Certifying the spin gap of a C₁₂H₁₂ non-Kekulé diradical with one heptagon in the Pariser–Parr–Pople model

The molecule is C₁₂H₁₂, with the SMILES [CH2]C(=C)C1=C([CH2])C=CC=CC1=C. Its 12 carbons, numbered in that order, have one π orbital each, and the 12 bonds are 1–2–3, 4–5–6, 7–8–9–10–11–12, 2–4, 4–11 and 5–7. The Hamiltonian is H = −t Σ hᵢⱼ + U Σ nᵢ↑nᵢ↓ + Σ Vᵢⱼ(nᵢ − 1)(nⱼ − 1), where hᵢⱼ = Σσ (c†ᵢσ cⱼσ + h.c.) hops along a bond. Here t = 2.4 eV and U = 11.13 eV. The geometry is idealized as flat, with bonds of 1.4 Å, regular rings, radial bonds from the rings and 120° angles in the chains; 1–2–4–5 is trans. The last sum has each pair of atoms once. At r Å apart, Vᵢⱼ is the Mataga–Nishimoto form U/(1 + Ur/14.4) rounded to 0.01 eV, which at the shortest distances gives 5.35 eV at 1.40 Å, 4.17 eV at 2.16 Å and 3.93 eV at 2.37 Å.

For 12 π electrons in this finite lattice model, E(S) is the lowest energy with total spin S. Which spin lies lowest, and by how much?

Bounds are rounded outwards (lower ones down, upper ones up). Gaps and ratios come from the rounded numbers.

The Hückel levels are −5.549, −4.009, −3.677, −2.867, −0.834, 0 (twice), 1.107, 2.400, 3.493, 4.511 and 5.423 eV, so 12 free electrons leave an open shell, with two in the two orbitals at 0 eV. That level is spanned by |1⟩ − |3⟩ and |1⟩ − |4⟩ + |6⟩ + |12⟩. The odd ring on atoms 4, 5, 7, 8, 9, 10 and 11 puts the graph outside Lieb's theorem. The table has the first four of the seven possible spins.

S | multiplets | free electrons | E(S) ≤ (Lanczos vector)
0 | 226,512 | −33.87 | −20.079
1 | 382,239 | −33.87 | −20.502
2 | 196,625 | −31.93 | −19.500
3 | 44,044 | −26.66 | −15.930

The trial states suggest Δ = E(0) − E(1) ≈ 0.423 eV, but a positive lower bound on Δ needs a lower bound on E(0) above −20.502 eV. We minimize ⟨H⟩ over moments for which ⟨A†B⟩ is a positive semidefinite matrix, and verify the dual solution in interval arithmetic. The sector enters as ⟨A†Z⟩ = 0 for Z = Σnᵢ − 12 and the total Sᶻ − S and S⁺, which annihilate a multiplet's top state. Moments are averaged over the symmetry (1↔3, 5↔11, 6↔12, 7↔10, 8↔9). Rung 0 draws A and B from 1, cᵢσ, nᵢ, nᵢ↑nᵢ↓, cᵢ↑cᵢ↓ and the spins Sᵢ, and each later rung adds a family, all together with adjoints, spin-rotated images and i ↔ j.

rung | added | moments | seconds | E(0) ≥ | E(1) ≥ | Δ ≥ | Δ ≤
0 | – | 261 and 474 | 0.7 | −33.831 | −33.830 | −13.329 | 13.751
1 | nᵢ↓cᵢ↑ on the 12 atoms | 364 and 680 | 1.1 | −24.507 | −24.075 | −4.005 | 3.996
2 | c†ᵢσ cⱼσ′ and cᵢσ cⱼσ′ on the 12 bonds | 794 and 1818 | 11 | −22.681 | −22.342 | −2.179 | 2.263
3 | Sᶻᵢcⱼ↑ + S⁻ᵢcⱼ↓ on the 12 bonds | 1139 and 2508 | 21 | −21.578 | −21.492 | −1.076 | 1.413
4 | nᵢcⱼ↑ on the 12 bonds | 1691 and 3628 | 53 | −21.393 | −21.327 | −0.891 | 1.248

No rung proves Δ > 0: the last leaves 1.314 eV between the bounds on E(0), which is 3.1 times the expected gap. The differences of each rung's two lower bounds, −0.432, −0.339, −0.086 and −0.066 eV from rung 1 on, are only estimates, and rungs 1, 2, 3 and 4 have the sign opposite to the trial states'.

Fixing Sᶻ = 0 alone could never prove this order, since the triplet has such a component too. At rung 2 the bound with no condition on the spin is −22.801 eV, against −22.681 eV for S = 0.

Some uncertified moments at rung 4, beside the symmetry-averaged trial states', are:

moment | S = 0, optimum | S = 0, trial | S = 1, optimum | S = 1, trial
⟨Sᶻ₁⟩ | 0.000 | 0.000 | 0.306 | 0.345
⟨Sᶻ₂⟩ | 0.000 | 0.000 | −0.084 | −0.114
⟨Sᶻ₄⟩ | 0.000 | 0.000 | 0.157 | 0.224
⟨Sᶻ₅⟩ | 0.000 | 0.000 | −0.037 | −0.067
⟨Sᶻ₆⟩ | 0.000 | 0.000 | 0.172 | 0.178
⟨Sᶻ₇⟩ | 0.000 | 0.000 | 0.025 | 0.011
⟨Sᶻ₈⟩ | 0.000 | 0.000 | −0.002 | −0.022
⟨h₁₂⟩ | 1.091 | 1.210 | 1.097 | 1.109
⟨h₂₄⟩ | 0.873 | 0.454 | 0.858 | 0.818
⟨h₄₅⟩ | 0.921 | 0.988 | 0.904 | 0.844
⟨h₅₆⟩ | 1.217 | 1.223 | 1.222 | 1.347
⟨h₅₇⟩ | 0.879 | 0.709 | 0.881 | 0.730
⟨h₇₈⟩ | 1.332 | 1.467 | 1.321 | 1.445
⟨h₈₉⟩ | 0.987 | 0.803 | 0.993 | 0.830
electrons per orbital at −0.834 | 1.677 | 1.699 | 1.632 | 1.701
electrons per orbital at 0.000 | 0.998 | 1.001 | 0.997 | 1.000
electrons per orbital at 1.107 | 0.291 | 0.227 | 0.334 | 0.258
electrons per orbital at 2.400 | 0.169 | 0.226 | 0.173 | 0.193

For the plain Hubbard model on the same graph, in units of t, the first rungs give these lower bounds on Δ.

model | E(1) ≤ | E(0) ≤ | difference | rung 1 | rung 2 | rung 3
Hubbard, U = 1t | −11.559 | −11.455 | 0.104 | −0.354 | −0.327 | −0.128
Hubbard, U = 2t | −9.462 | −9.308 | 0.154 | −0.756 | −0.674 | −0.263
Hubbard, U = 4t | −6.520 | −6.350 | 0.170 | −1.273 | −1.076 | −0.416